A lower bound worked in full for ClBeF, (4e, 4o)

The model geometry is linear, with these bond lengths in Å: Be–F 1.39; Be–Cl 1.81. H is the Coulomb Hamiltonian of 4 electrons in the 4 natural orbitals of a ¹A₁ CASSCF/cc-pVDZ solution, with 13 inner orbitals (9 a₁, 2 b₁, 2 b₂) kept full.

Orbitals (C2v labels; outer means beyond the valence shells):
1 (b₁), 2 (b₂): F 2pπ
3 (b₁), 4 (b₂): partly outer F pπ

With E_pq = Σ_σ a†_pσ a_qσ, and leaving out the constant energy of the nuclei and inner orbitals, H = Σ h_pq E_pq + ½ Σ (pq|rs)(E_pq E_rs − δ_qr E_ps). The integrals below, rounded to whole millihartrees (mEh), define this finite model, whose lower bounds say nothing about the continuum. Those not related to them by permutation symmetry are zero.
h₁₁ = −2930, h₂₂ = −2930, h₃₃ = −1393, h₄₄ = −1393, h₁₃ = 674, h₂₄ = −674
(11|11) = 828, (22|22) = 828, (33|33) = 608, (44|44) = 608, (11|22) = 748, (11|33) = 684, (11|44) = 630, (22|33) = 630, (22|44) = 684, (33|44) = 557
(12|12) = 40, (13|13) = 183, (14|14) = 18, (23|23) = 18, (24|24) = 183, (34|34) = 26
(11|13) = −246, (11|24) = 218, (12|14) = 14, (12|23) = −14, (12|34) = −27, (13|22) = −218, (13|24) = −146, (13|33) = −183, (13|44) = −167, (14|23) = −18, (14|34) = −8, (22|24) = 246, (23|34) = 8, (24|33) = 167, (24|44) = 183

Enclose its lowest singlet energy E by a trial state and a certificate short enough to check.

Energy bounds are rounded outwards (lower ones down, upper ones up), and floors on eigenvalues and the certificate's constant are rounded down. Gaps come from the printed energies.

The determinant Φ with occupations |2200⟩ has E₀ = 2h₁₁ + 2h₂₂ + (11|11) + (22|22) + 4(11|22) − 2(12|12) = −7152. These orthogonal functions have its spin:
E₃₁E₄₂Φ, with squared norm 4 and coupling to Φ 4(13|24) − 2(14|23) = −548
E₃₁²Φ/2, with coupling to Φ (13|13) = 183, lies −2h₁₁ + 2h₃₃ − (11|11) + (33|33) − 4(11|22) + 4(22|33) + 2(12|12) − 2(23|23) = 2426 above it
E₄₂²Φ/2, with coupling to Φ (24|24) = 183
On Φ and these, H − E₀ has the lower triangle [0; −548, 11016; 183, −530, 2426; 183, −530, 0, 2426]. The coefficients 1, 0.04, −0.06, −0.06 give E ≤ −7152 − 47.5792/1.0136 ≤ −7198.94. Full CI, which is numerically exact, gives E ≤ −7200.668, so the correlation energy E₀ − E is 48.668 mEh.

On 4 electrons, H is a sum over pairs of K = (h + h′)/3 + v, where h and h′ act on the pair's two electrons and v is their repulsion. A singlet has on average 3 singlet and 3 triplet pairs. Each costs at least K's lowest eigenvalue for its spin (the D condition). The normalized pair 11 has 2×(−2930)/3 + 828 = −1125.3, and 12 has (−2930 − 2930)/3 + 748 ± 40. Here are K's blocks, as rounded lower triangles, each with a floor on its eigenvalues that was proved by exact elimination.
Singlet 11, 13, 22, 24, 33, 44: [−1125.3; −30.2, −574.0; 40.0, −19.8, −1125.3; 19.8, −45.0, 30.2, −574.0; 183.0, 58.9, 18.0, 11.3, −320.7; 18.0, −11.3, 183.0, −58.9, 26.0, −320.7] ≥ −1198.4
Singlet 12, 14, 23, 34: [−1165.3; 7.3, −793.0; −7.3, −173.0, −793.0; −164.0, 49.7, −49.7, −345.7] ≥ −1197.9
Triplet 12, 14, 23, 34: [−1245.3; −20.7, −829.0; −20.7, 119.0, −829.0; −128.0, 65.7, 65.7, −397.7] ≥ −1264.7
Triplet 13, 24: [−940.0; −9.0, −940.0] ≥ −949.0
So E ≥ −3×1198.4 − 3×1264.7 = −7389.3, a gap of 388% of the correlation energy.

Holes give the Q condition. The full shell has the Fock elements F₁₁ = −2930 + 828 + 2×748 − 40 + 2×684 − 183 + 2×630 − 18 = 1781, F₂₂ = −2930 + 828 + 2×748 − 40 + 2×630 − 18 + 2×684 − 183 = 1781, F₃₃ = −1393 + 608 + 2×684 − 183 + 2×630 − 18 + 2×557 − 26 = 2730, F₄₄ = −1393 + 608 + 2×630 − 18 + 2×684 − 183 + 2×557 − 26 = 2730, F₁₃ = −503 and F₂₄ = 503, and the energy tr(h + F) = 376. Its 4 holes have −F for h and the same repulsion, and form 3 singlet and 3 triplet pairs.
Singlet 11, 13, 22, 24, 33, 44: [−359.3; −110.8, −636.7; 40.0, −19.8, −359.3; 19.8, −45.0, 110.8, −636.7; 183.0, −21.7, 18.0, 11.3, −1212.0; 18.0, −11.3, 183.0, 21.7, 26.0, −1212.0] ≥ −1269.4
Singlet 12, 14, 23, 34: [−399.3; 64.3, −855.7; −64.3, −173.0, −855.7; −164.0, −7.3, 7.3, −1237.0] ≥ −1268.1
Triplet 12, 14, 23, 34: [−479.3; 36.3, −891.7; 36.3, 119.0, −891.7; −128.0, 8.7, 8.7, −1289.0] ≥ −1309.6
Triplet 13, 24: [−1002.7; −9.0, −1002.7] ≥ −1011.7
So E ≥ 376 − 3×1269.4 − 3×1309.6 = −7361.0, a gap of 329%.

Subtracting squares first does better. Let γ_pq = ⟨E_pq⟩ and Γ_pq,rs = Σ_στ ⟨a†_pσ a†_qτ a_sτ a_rσ⟩ = Γ_qp,sr = Γ_rs,pq in a real state, so that ⟨H⟩ = Σ h_pq γ_pq + ½ Σ (pr|qs) Γ_pq,rs. ‖B‖² is ⟨B†B⟩ summed over any spin components, P†_pq = a†_p↑a†_q↓ + a†_q↑a†_p↓ (one term if p = q), and σ_pq = a†_p σ a_q with Pauli's matrices.
s₁ = ‖E₁₃ − 0.96E₂₄ + 0.16E₃₁ − 0.16E₄₂‖² = 0.0256γ₁₁ + 0.0256γ₂₂ + γ₃₃ + 0.9216γ₄₄ + 1.0256Γ₁₃,₃₁ + 0.9472Γ₂₄,₄₂ + 0.32Γ₁₁,₃₃ − 0.6272Γ₁₂,₃₄ − 1.9712Γ₁₄,₃₂ + 0.3072Γ₂₂,₄₄
s₂ = ‖P†₂₂ + 0.59P†₁₁ + 0.09P†₄₄ + 0.06P†₃₃‖² = 1.3598 − 0.3481γ₁₁ − γ₂₂ − 0.0036γ₃₃ − 0.0081γ₄₄ + 0.17405Γ₁₁,₁₁ + 0.5Γ₂₂,₂₂ + 0.0018Γ₃₃,₃₃ + 0.00405Γ₄₄,₄₄ + 0.59Γ₁₁,₂₂ + 0.0354Γ₁₁,₃₃ + 0.0531Γ₁₁,₄₄ + 0.06Γ₂₂,₃₃ + 0.09Γ₂₂,₄₄ + 0.0054Γ₃₃,₄₄
s₃ = ‖P†₂₃ + 0.66P†₁₄ − 0.35P†₁₂ + 0.01P†₃₄‖² = 3.1164 − 0.5581γ₁₁ − 1.1225γ₂₂ − 1.0001γ₃₃ − 0.4357γ₄₄ + 0.6868γ₁₃ + 0.442γ₂₄ + 0.1225Γ₁₂,₁₂ + 0.1225Γ₁₂,₂₁ + 0.4356Γ₁₄,₁₄ + 0.4356Γ₁₄,₄₁ + Γ₂₃,₂₃ + Γ₂₃,₃₂ + 0.0001Γ₃₄,₃₄ + 0.0001Γ₃₄,₄₃ − 0.462Γ₁₂,₁₄ − 0.7Γ₁₂,₂₃ − 0.7Γ₁₂,₃₂ − 0.007Γ₁₂,₃₄ − 0.462Γ₁₂,₄₁ − 0.007Γ₁₂,₄₃ + 1.32Γ₁₄,₂₃ + 1.32Γ₁₄,₃₂ + 0.0132Γ₁₄,₃₄ + 0.0132Γ₁₄,₄₃ + 0.02Γ₂₃,₃₄ + 0.02Γ₂₃,₄₃
s₄ = ‖E₁₄ − 0.74E₃₄ + 0.47E₁₂ − 0.46E₂₃‖² = 0.2209γ₂₂ + 0.2116γ₃₃ + 1.5476γ₄₄ + 0.94γ₂₄ + 0.2209Γ₁₂,₂₁ + Γ₁₄,₄₁ + 0.2116Γ₂₃,₃₂ + 0.5476Γ₃₄,₄₃ + 0.94Γ₁₂,₄₁ − 0.4324Γ₁₃,₂₂ − 0.92Γ₁₃,₄₂ − 0.6956Γ₁₄,₂₃ − 1.48Γ₁₄,₄₃ + 0.6808Γ₂₄,₃₃
s₅ = ‖P†₁₁ − 0.59P†₂₂ + 0.07P†₃₃ − 0.03P†₄₄‖² = 1.3539 − γ₁₁ − 0.3481γ₂₂ − 0.0049γ₃₃ − 0.0009γ₄₄ + 0.5Γ₁₁,₁₁ + 0.17405Γ₂₂,₂₂ + 0.00245Γ₃₃,₃₃ + 0.00045Γ₄₄,₄₄ − 0.59Γ₁₁,₂₂ + 0.07Γ₁₁,₃₃ − 0.03Γ₁₁,₄₄ − 0.0413Γ₂₂,₃₃ + 0.0177Γ₂₂,₄₄ − 0.0021Γ₃₃,₄₄
s₆ = ‖P†₁₂ + 0.34P†₂₃ − 0.1P†₃₄ + 0.01P†₁₄‖² = 2.2514 − 1.0001γ₁₁ − 1.1156γ₂₂ − 0.1256γ₃₃ − 0.0101γ₄₄ − 0.678γ₁₃ + 0.048γ₂₄ + Γ₁₂,₁₂ + Γ₁₂,₂₁ + 0.0001Γ₁₄,₁₄ + 0.0001Γ₁₄,₄₁ + 0.1156Γ₂₃,₂₃ + 0.1156Γ₂₃,₃₂ + 0.01Γ₃₄,₃₄ + 0.01Γ₃₄,₄₃ + 0.02Γ₁₂,₁₄ + 0.68Γ₁₂,₂₃ + 0.68Γ₁₂,₃₂ − 0.2Γ₁₂,₃₄ + 0.02Γ₁₂,₄₁ − 0.2Γ₁₂,₄₃ + 0.0068Γ₁₄,₂₃ + 0.0068Γ₁₄,₃₂ − 0.002Γ₁₄,₃₄ − 0.002Γ₁₄,₄₃ − 0.068Γ₂₃,₃₄ − 0.068Γ₂₃,₄₃
s₇ = ‖σ₁₁ + 0.83σ₁₃‖² = 3γ₁₁ + 2.0667γ₃₃ + 4.98γ₁₃ − 3Γ₁₁,₁₁ − 1.3778Γ₁₃,₁₃ − 0.6889Γ₁₃,₃₁ − 4.98Γ₁₁,₁₃
s₈ = ‖E₂₁ − 0.88E₄₃ + 0.28E₁₄‖² = γ₁₁ + 0.7744γ₃₃ + 0.0784γ₄₄ + Γ₁₂,₂₁ + 0.0784Γ₁₄,₄₁ + 0.7744Γ₃₄,₄₃ + 0.56Γ₁₁,₂₄ − 0.4928Γ₁₃,₄₄ − 1.76Γ₁₄,₂₃
s₉ = ‖E₂₄ + 0.96E₁₃ − 0.01E₃₁‖² = 0.0001γ₁₁ + 0.9216γ₃₃ + γ₄₄ + 0.9217Γ₁₃,₃₁ + Γ₂₄,₄₂ − 0.0192Γ₁₁,₃₃ − 0.02Γ₁₂,₃₄ + 1.92Γ₁₄,₃₂
s₁₀ = ‖E₂₃ − 0.31E₃₄ + 0.22E₁₂ + 0.13E₁₄‖² = 0.0484γ₂₂ + γ₃₃ + 0.113γ₄₄ + 0.0572γ₂₄ + 0.0484Γ₁₂,₂₁ + 0.0169Γ₁₄,₄₁ + Γ₂₃,₃₂ + 0.0961Γ₃₄,₄₃ + 0.0572Γ₁₂,₄₁ + 0.44Γ₁₃,₂₂ + 0.26Γ₁₃,₄₂ − 0.1364Γ₁₄,₂₃ − 0.0806Γ₁₄,₄₃ − 0.62Γ₂₄,₃₃

In ⟨H⟩ − 391.2s₁ − 325s₂ − 134s₃ − 100s₄ − 259s₅ − 95s₆ − 16.6s₇ − 58.2s₈ − 153.7s₉ − 29s₁₀, these coefficients change:
constant: −1.3598×325 − 3.1164×134 − 1.3539×259 − 2.2514×95 ≥ −1424.08
γ₁₁: −2930 − 0.0256×391.2 + 0.3481×325 + 0.5581×134 + 259 + 1.0001×95 − 3×16.6 − 58.2 − 0.0001×153.7 ≈ −2506.1
γ₂₂: −2930 − 0.0256×391.2 + 325 + 1.1225×134 − 0.2209×100 + 0.3481×259 + 1.1156×95 − 0.0484×29 ≈ −2291.95
γ₃₃: −1393 − 391.2 + 0.0036×325 + 1.0001×134 − 0.2116×100 + 0.0049×259 + 0.1256×95 − 2.0667×16.6 − 0.7744×58.2 − 0.9216×153.7 − 29 ≈ −1907
γ₄₄: −1393 − 0.9216×391.2 + 0.0081×325 + 0.4357×134 − 1.5476×100 + 0.0009×259 + 0.0101×95 − 0.0784×58.2 − 153.7 − 0.113×29 ≈ −2007.62
γ₁₃: 1348 − 0.6868×134 + 0.678×95 − 4.98×16.6 ≈ 1237.71
γ₂₄: −1348 − 0.442×134 − 0.94×100 − 0.048×95 − 0.0572×29 ≈ −1507.45
Γ₁₁,₁₁: 414 − 0.17405×325 − 0.5×259 + 3×16.6 ≈ 277.73
Γ₁₂,₁₂: 748 − 0.1225×134 − 95 ≈ 636.59
Γ₁₂,₂₁: 40 − 0.1225×134 − 0.2209×100 − 95 − 58.2 − 0.0484×29 ≈ −153.11
Γ₁₃,₁₃: 684 + 1.3778×16.6 ≈ 706.87
Γ₁₃,₃₁: 183 − 1.0256×391.2 + 0.6889×16.6 − 0.9217×153.7 ≈ −348.44
Γ₁₄,₁₄: 630 − 0.4356×134 − 0.0001×95 ≈ 571.62
Γ₁₄,₄₁: 18 − 0.4356×134 − 100 − 0.0001×95 − 0.0784×58.2 − 0.0169×29 ≈ −145.43
Γ₂₂,₂₂: 414 − 0.5×325 − 0.17405×259 ≈ 206.42
Γ₂₃,₂₃: 630 − 134 − 0.1156×95 ≈ 485.02
Γ₂₃,₃₂: 18 − 134 − 0.2116×100 − 0.1156×95 − 29 ≈ −177.14
Γ₂₄,₄₂: 183 − 0.9472×391.2 − 153.7 ≈ −341.24
Γ₃₃,₃₃: 304 − 0.0018×325 − 0.00245×259 ≈ 302.78
Γ₃₄,₃₄: 557 − 0.0001×134 − 0.01×95 ≈ 556.04
Γ₃₄,₄₃: 26 − 0.0001×134 − 0.5476×100 − 0.01×95 − 0.7744×58.2 − 0.0961×29 ≈ −77.58
Γ₄₄,₄₄: 304 − 0.00405×325 − 0.00045×259 ≈ 302.57
Γ₁₁,₁₃: −492 + 4.98×16.6 ≈ −409.33
Γ₁₁,₂₂: 40 − 0.59×325 + 0.59×259 = 1.06
Γ₁₁,₂₄: 28 − 0.56×58.2 ≈ −4.59
Γ₁₁,₃₃: 183 − 0.32×391.2 − 0.0354×325 − 0.07×259 + 0.0192×153.7 ≈ 31.13
Γ₁₁,₄₄: 18 − 0.0531×325 + 0.03×259 ≈ 8.51
Γ₁₂,₁₄: 436 + 0.462×134 − 0.02×95 ≈ 496.01
Γ₁₂,₂₃: −28 + 0.7×134 − 0.68×95 = 1.2
Γ₁₂,₃₂: −436 + 0.7×134 − 0.68×95 = −406.8
Γ₁₂,₃₄: −292 + 0.6272×391.2 + 0.007×134 + 0.2×95 + 0.02×153.7 ≈ −23.63
Γ₁₂,₄₁: 28 + 0.462×134 − 0.94×100 − 0.02×95 − 0.0572×29 ≈ −7.65
Γ₁₂,₄₃: −36 + 0.007×134 + 0.2×95 ≈ −16.06
Γ₁₃,₂₂: −28 + 0.4324×100 − 0.44×29 = 2.48
Γ₁₃,₄₂: −36 + 0.92×100 − 0.26×29 = 48.46
Γ₁₃,₄₄: −16 + 0.4928×58.2 ≈ 12.68
Γ₁₄,₂₃: −54 − 1.32×134 + 0.6956×100 − 0.0068×95 + 1.76×58.2 + 0.1364×29 ≈ −55.58
Γ₁₄,₃₂: −292 + 1.9712×391.2 − 1.32×134 − 0.0068×95 − 1.92×153.7 ≈ 6.5
Γ₁₄,₃₄: −334 − 0.0132×134 + 0.002×95 ≈ −335.58
Γ₁₄,₄₃: −16 − 0.0132×134 + 1.48×100 + 0.002×95 + 0.0806×29 ≈ 132.76
Γ₂₂,₃₃: 18 − 0.06×325 + 0.0413×259 ≈ 9.2
Γ₂₂,₄₄: 183 − 0.3072×391.2 − 0.09×325 − 0.0177×259 ≈ 28.99
Γ₂₃,₃₄: 16 − 0.02×134 + 0.068×95 = 19.78
Γ₂₃,₄₃: 334 − 0.02×134 + 0.068×95 = 337.78
Γ₂₄,₃₃: 16 − 0.6808×100 + 0.62×29 = −34.1
Γ₃₃,₄₄: 26 − 0.0054×325 + 0.0021×259 ≈ 24.79
Sharing each, unrounded, among its equal moments gives new integrals, and a new K.
Singlet 11, 13, 22, 24, 33, 44: [−1115.27; 2.29, −1112.61; 1.06, 1.75, −1115.13; −3.25, −2.77, −7.41, −1090.44; 31.13, 32.93, 9.20, −24.11, −665.77; 8.51, 8.97, 28.99, −96.51, 24.79, −733.28] ≥ −1117.61
Singlet 12, 14, 23, 34: [−1115.88; −7.06, −1078.39; 3.49, −24.54, −1091.78; −19.84, 104.88, −72.46, −826.42] ≥ −1117.63
Triplet 12, 14, 23, 34: [−809.66; 0.59, −787.52; −2.29, −31.04, −737.49; −3.78, −27.88, 92.24, −671.26] ≥ −809.78
Triplet 13, 24: [−415.72; −51.23, −407.95] ≥ −463.22
So E ≥ −1424.08 − 3×1117.63 − 3×809.78 = −7206.31, a gap of 12%, and with the short trial state −7206.31 ≤ E ≤ −7198.94.

What each square buys, with the weights optimized afresh each time:
square | E ≥ with those up to it | E ≥ with all but it
s₁ | −7310.6 | −7326.4
s₂ | −7268.2 | −7307.9
s₃ | −7251.6 | −7222.3
s₄ | −7246.2 | −7239.2
s₅ | −7238.9 | −7246.2
s₆ | −7232.7 | −7217.2
s₇ | −7216.7 | −7231.3
s₈ | −7210.7 | −7214.3
s₉ | −7207.6 | −7210.6
s₁₀ | −7206.1 | −7207.6

A semidefinite program over all squares of aa, a†a† and a†a (DQG) certifies −7201.168 (a gap of 1.0%, in 0.02 s). Adding T1 and T2′, the sums of two squares of cubic operators whose three-electron terms cancel, gives −7200.767 (a gap of 0.20%, in 0.04 s).